Boundary terms in a cluster bound for the spinless t–V model on the triangular lattice at n = 4/5

Spinless fermions move on an infinite two-dimensional lattice. The bond vectors, in the lattice basis, are (1,0), (0,1), (1,1). Each site has six bonds.

  H = Σ_bonds [−t T_ij + V n_i n_j],

with T_ij = c†_i c_j + h.c. and n_i = c†_i c_i. Here t = 1 and V = 1.5. There are n = 4/5 fermions per site, and e is the ground-state energy per site.

Take the cluster 00 01 02 10 11 12 21 22, with sites numbered 1 to 8 in that order. Sites are named by position, so 10 is the site at (1,0). Which equalities between the means of equivalent operators raise its lower bound on e most, once the weights of H's own terms are optimized?

Bounds are rounded outwards (lower ones down, upper ones up). Gaps and percentages come from the printed numbers.

Averaging a ground state over the lattice's symmetries keeps its energy and gives equivalent terms equal means. So if a cluster operator h has the same total coefficient, for each type of term, as one cell of H − μ Σ n_i, then e − 0.8μ = ⟨h⟩, which is at least the lowest level λ of h over all sectors of particle number. Each bound has its own best μ, and a cluster's means refer to a mixture of the lowest states of h with the right density. The cluster has the bonds 12 14 15 23 25 26 36 45 47 56 57 58 68 78. Equal weights give
  h = −(3/14)(T_12 + T_14 + T_15 + T_23 + T_25 + T_26 + T_36 + T_45 + T_47 + T_56 + T_57 + T_58 + T_68 + T_78) + (9/28)(n_1 n_2 + n_1 n_4 + n_1 n_5 + n_2 n_3 + n_2 n_5 + n_2 n_6 + n_3 n_6 + n_4 n_5 + n_4 n_7 + n_5 n_6 + n_5 n_7 + n_5 n_8 + n_6 n_8 + n_7 n_8) − μ[0.125(n_1 + n_2 + n_3 + n_4 + n_5 + n_6 + n_7 + n_8)],
and e ≥ 1.6086 at μ ≈ 10.26. The largest sector has 70 states. Some of the means that should agree are (uncertified)
  T_12 0.162, T_14 0.010, T_15 0.220, T_23 0.018, T_25 0.325, T_26 0.431, T_45 0.270, T_47 −0.019;
  n_1 n_2 0.676, n_1 n_4 0.912, n_1 n_5 0.115, n_2 n_3 0.721, n_2 n_5 0.069, n_2 n_6 0.476, n_4 n_5 0.112, n_4 n_7 0.934;
  n_1 0.944, n_2 0.723, n_3 0.997, n_4 0.967, n_5 0.135.
The optimized weights, at μ = 10.44, round to
  h = −0.38(T_12 + T_68)/2 − 0.28(T_14 + T_78)/2 − 0.58(T_15 + T_58)/2 − 0.15(T_23 + T_36)/2 − 0.71(T_25 + T_56)/2 − 0.27 T_26 − 0.5(T_45 + T_57)/2 − 0.13 T_47 + 0.59(n_1 n_2 + n_6 n_8)/2 + 0.66(n_1 n_4 + n_7 n_8)/2 + 0.61(n_1 n_5 + n_5 n_8)/2 + 0.71(n_2 n_3 + n_3 n_6)/2 + 0.57(n_2 n_5 + n_5 n_6)/2 + 0.58 n_2 n_6 + 0.39(n_4 n_5 + n_5 n_7)/2 + 0.39 n_4 n_7 − 2.11(n_1 + n_8)/2 − 3.45(n_2 + n_6)/2 − 0.69 n_3 − 2.04(n_4 + n_7)/2 − 2.15 n_5.
With 0, 1, 2, … fermions the lowest levels are about 0.00, −2.76, −4.21, −5.18, −5.77, −6.127, −6.160, −6.154, −5.94. The proved minimum gives e ≥ −6.1597 + 10.44 × 0.8 = 2.1923. A separate certificate, not shown, has less rounded coefficients, and its own minimum over all particle numbers gives 2.1999.

Upper bounds come from trial states. Uncorrelated sites, filled at random, have energy 2.88. A Hartree–Fock state in a quadrupled cell (densities that differ by up to 0.36 on equivalent sites) gives e ≤ 2.3367. Separate strips holding 13/15 of the bonds, in matrix-product states of bond dimension 50, give e ≤ 2.3484. A gap is the distance from a lower bound to 2.3367, relative to the energy 2.88 − 2.3367 = 0.5433 gained over the uncorrelated sites.

If operators F and G are equivalent in the lattice, a multiple of F − G may be added to h, and the best one forces ⟨F⟩ = ⟨G⟩. Below, operators are averaged over the permutations generated by (1 8)(2 6)(4 7). For the five types of operator whose means disagree most, among simple ones on up to three orbitals, imposing just the most violated relation gives
  T_18 − T_13, with mean 0.070: e ≥ 2.2010;
  n_2 T_18 − n_5 T_13, with mean 0.066: e ≥ 2.2010;
  n_5 T_18 − n_2 T_13, with mean 0.063: e ≥ 2.2009;
  n_1 T_35 − n_1 T_48, with mean 0.049: e ≥ 2.2008;
  n_3 T_15 − n_2 T_78, with mean 0.038: e ≥ 2.2020.
Each step below makes such trials and keeps the best, reoptimizing all coefficients. An arrow is a translation, and ~ another symmetry.
step | F | G | their sites | ⟨F⟩, ⟨G⟩ before | both after | lower bound | its rise as a share of the starting gap
1 | n_3 T_15 | n_2 T_78 | 02 00 11 ~ 01 21 22 | 0.136, 0.098 | 0.107 | 2.2020 | 1.5%
2 | n_1 T_46 | n_5 T_13 | 00 10 12 ~ 11 00 02 | 0.011, −0.042 | 0.003 | 2.2032 | 0.9%
3 | n_5 T_24 | n_2 T_16 | 11 01 10 ~ 01 00 12 | −0.178, −0.210 | −0.196 | 2.2040 | 0.6%
4 | n_1 T_36 | n_4 T_26 | 00 02 12 ~ 10 01 12 | 0.126, 0.105 | 0.116 | 2.2054 | 1.0%
5 | n_4 T_58 | n_4 T_78 | 10 11 22 ~ 10 21 22 | 0.173, 0.155 | 0.164 | 2.2064 | 0.7%
6 | n_1 T_57 | n_1 T_47 | 00 11 21 ~ 00 10 21 | 0.175, 0.153 | 0.162 | 2.2078 | 1.0%
7 | n_2 T_45 | n_2 T_14 | 01 10 11 ~ 01 00 10 | 0.170, 0.153 | 0.157 | 2.2090 | 0.9%
8 | n_2 T_34 | n_5 T_34 | 01 02 10 ~ 11 02 10 | 0.122, 0.109 | 0.113 | 2.2098 | 0.6%
9 | n_1 T_68 | n_3 T_15 | 00 12 22 ~ 02 00 11 | 0.120, 0.106 | 0.115 | 2.2102 | 0.3%
10 | n_1 T_58 | n_3 T_12 | 00 11 22 ~ 02 00 01 | 0.173, 0.160 | 0.170 | 2.2106 | 0.3%
11 | n_1 T_57 | n_2 T_68 | 00 11 21 → 01 12 22 | 0.164, 0.155 | 0.161 | 2.2112 | 0.4%
12 | n_2 n_5 n_7 | n_1 n_2 n_3 | 01 11 21 ~ 00 01 02 | 0.457, 0.450 | 0.457 | 2.2115 | 0.2%
13 | n_1 T_35 | n_2 T_17 | 00 02 11 ~ 01 00 21 | −0.180, −0.189 | −0.180 | 2.2116 | 0.1%
14 | n_1 T_56 | n_4 T_12 | 00 11 12 ~ 10 00 01 | 0.162, 0.156 | 0.159 | 2.2119 | 0.2%
15 | n_2 T_47 | n_4 T_68 | 01 10 21 ~ 10 12 22 | 0.113, 0.103 | 0.108 | 2.2123 | 0.3%

At step 4 the largest mismatch, 0.026 between n_2 T_38 and n_4 T_18, would have gained 0.0005, against 0.0014 for the one kept.

Optimizing the weights of H's terms imposes 18 relations and gives 2.1999. Whole families add to that:
family | more relations | lower bound | share of that gap closed
+ n_k T_ij | 66 | 2.2171 | 13%
+ n_k n_i n_j | 21 | 2.2034 | 2.6%
+ T_ij | 5 | 2.2030 | 2.3%
+ n_i n_j | 5 | 2.2025 | 1.9%
+ the families on up to two orbitals together | 10 | 2.2050 | 3.7%
+ the families on up to three orbitals together | 97 | 2.2195 | 14%
The single families' largest mismatches at the optimized weights are n_2 T_18 0.023 against n_5 T_13 −0.043; n_1 n_4 n_6 0.500 against n_1 n_4 n_8 0.469; T_18 0.021 against T_13 −0.049; n_2 n_7 0.656 against n_1 n_3 0.637.
The last row took 3 s from a warm start, and the 15 chosen relations reach 63% of its gain over their starting point.

The gap 0.1172 of the best bound splits among the terms of H by the difference of their uncertified means:
term | coefficient per site | mean in the bound | in the best trial state | part of the gap
T_ij | −3 | 0.1768 | 0.1511 | 0.077
n_i n_j | 4.5 | 0.6111 | 0.6200 | 0.040

Result: 2.2195 ≤ e ≤ 2.3367, a gap of 22%. The lower bound comes from adding the families on up to three orbitals together, by a separate certificate that is not shown.